A moment hierarchy for spins 1 on a polyhedron of 16 triangles and 6 quadrilaterals

All 16 sites have spin s = 1. H = Σ J Sᵢ·Sⱼ over 36 bonds:
J = 1 on the path 1–2–…–16, 1–4, 1–7, 2–5, 2–7, 2–8, 3–5, 4–6, 4–7, 5–8, 5–16, 6–15, 7–10, 9–11, 9–12, 9–13, 9–16, 10–15, 11–14, 11–15, 13–15, 13–16
It has 4.3×10⁷ states and 8 site symmetries. Enclose its ground-state energy E₀.

Bounds are rounded outwards (lower ones down, upper ones up). Gaps and percentages come from the printed bounds.

Luttinger–Tisza. As a matrix, J + diag(μ) ⪰ 0 for μ = 2 on {1,3,12,14}, 2.5 on {2,4,11,13}, 3.5 on {5,7,9,15} and 3 on {6,8,10,16}. Then H + ½Σ μSᵢ² is a sum of squares, and E₀ ≥ −½Σ μ s(s+1) = −½(4×2×2 + 4×2.5×2 + 4×3.5×2 + 4×3×2) ≥ −44.000. With s² instead, unentangled states have ⟨H⟩ ≥ −22.000.

Or split H into solvable pieces and their symmetry images, and add up the minima. S(A) sums the spins on the sites A:
  0.5 S(2,4)·S(1,3,5,7) ≥ −0.5×2×(4 + 1) = −5; likewise S(11,13)·S(9,12,14,15)
  S₆·S(4,5,7,15) ≥ −1×(4 + 1) = −5; likewise S₈·S(2,5,7,9), S₁₀·S(7,9,11,15) and S₁₆·S(5,9,13,15)
  0.25 S(1,2,7)² ≥ 0 [8 images]
Pairs in several pieces get their full J: 2×0.5 = 1 on 1–2, 1–7, 2–5 (and pairs equivalent by symmetry). Subtract the squares' s(s+1) terms, 6×2 = 12. So E₀ ≥ −2×5 − 4×5 − 12 = −42. Luttinger–Tisza's optimum would make S₆·S(4,5,7,15) ≈ −6.0, below its minimum.

From above, couple spins of sizes a and b to c (a ⊗ b → c), step by step. In a coupled state Sᵢ acts as gᵢS(A) (projection theorem), with g = 1 at first. Joining A to B adds the energy K times the product S(A)·S(B), where K = Σ J gᵢgⱼ over the bonds between them:
  Align S(1,3) to 2: g = 1/2.
  Align S(2,4) to 2: g = 1/2.
  Align S(5,9,15) to 3: g = 1/3.
  Align S(6,8,10) to 3: g = 1/3.
  Align S(11,13) to 2: g = 1/2.
  Align S(12,14) to 2: g = 1/2.
  S(1,3) with S(2,4), 2 ⊗ 2 → 0: product (0 − 6 − 6)/2 = −6, K = 4×1×(1/2)×(1/2) = 1, energy −6.
  S(11,13) with S(12,14), 2 ⊗ 2 → 0: product (0 − 6 − 6)/2 = −6, K = 4×1×(1/2)×(1/2) = 1, energy −6.
  S(6,8,10) with S₇, 3 ⊗ 1 → 2: product (6 − 12 − 2)/2 = −4, K = 3×1×(1/3) = 1, energy −4; g scales by (12 − 4)/6 = 4/3 and −1/3.
  S(6,7,8,10) with S₁₆, 2 ⊗ 1 → 3: product (12 − 6 − 2)/2 = 2, K = 0, energy 0; g scales by (6 + 2)/12 = 2/3 and 1/3.
  S(5,9,15) with S(6,7,8,10,16), 3 ⊗ 3 → 0: product (0 − 12 − 12)/2 = −12, K = 6×1×(8/27)×(1/3) + 3×1×(1/3)×(1/3) = 25/27, energy −100/9.
So E₀ ≤ −2×6 − 4 − 100/9 = −244/9, with S = 0.

Matrix-product states of spin 2 keeping 10, 30, 100 and 300 multiplets (8 s) certify E₀ ≤ −28.183, −28.426, −28.443 and −28.443. From below, minimize ⟨H⟩ over moments that obey ⟨O†O⟩ ≥ 0 for O in a growing span of operators, and two commutator conditions that any ground state meets. Quadratics are Sᵢ·Sⱼ, Sᵢ×Sⱼ and the symmetric traceless tensors SᵢᵃSⱼᵇ (also with i = j). Gaps are relative to the best trial energy, −28.443:
  the identity and the 16 spins, which is Luttinger–Tisza with the best μ (26 moments, <0.1 s): E₀ ≥ −44.000, gap 55%
  + quadratics on the 36 bonds (342 moments, 0.2 s): E₀ ≥ −30.293, gap 6.5%
  + quadratics on 84 pairs within distance 2 (984 moments, 1 s): E₀ ≥ −29.462, gap 3.6%
  + quadratics on all 120 pairs (1112 moments, 2 s): E₀ ≥ −29.296, gap 3.0%
  + ⟨[H, Sᵢ·Sⱼ×Sₖ]⟩ = 0 (1112 moments, 2 s): E₀ ≥ −29.257, gap 2.9%
  + ⟨[O†, [H, O]]⟩ ≥ 0 (1112 moments, 7 s): E₀ ≥ −29.166, gap 2.5%
So −1.8229 ≤ E₀/16 ≤ −1.7776. Entanglement gains at least −22 + 28.443 = 6.443, and the enclosure's width, 0.723, is 11% of that.

The quadratics gain 14.704 in reaching −29.296. That bound falls to −30.571 (9% of the gain lost) without Sᵢ·Sⱼ, falls to −35.777 (44% of the gain lost) without Sᵢ×Sⱼ and falls to −29.305 (under 1% of the gain lost) without the tensors.

Uncertified mean ⟨Sᵢ·Sⱼ⟩ in the last relaxation (trial state in brackets), for 50 of the 120 pairs:
  distance 1: −1.333 (−1.230) on 8 pairs like 1–2, −0.247 (−0.255) on 4 pairs like 1–7, −0.239 (−0.390) on 8 pairs like 2–5, −0.407 (−0.185) on 4 pairs like 2–8, −1.115 (−1.113) on 8 pairs like 5–6, −1.263 (−1.204) on 4 pairs like 5–16
  distance 2: 0.965 (0.978) on 2 pairs like 1–3
  distance 3: −0.386 (−0.383) on 8 pairs like 1–9
  distance 4: −0.263 (0.073) on 4 pairs like 1–12
The pieces' gap of 48% arises as the trial state's unrounded correlations give 0.5 S(2,4)·S(1,3,5,7) ≈ −3.2 against −5, S₆·S(4,5,7,15) ≈ −3.6 against −5 and 0.25 S(1,2,7)² ≈ 0.56 against 0.

With ⟨H⟩ at most the trial energy, quadratics and commutators certify that in any ground state ⟨Sᵢ·Sⱼ⟩, averaged over the 4 pairs like 2–8, is in [−0.99, 0.295], which leaves its sign open. Likewise S(S+1) ≤ 10.8, so the total spin is at most 2.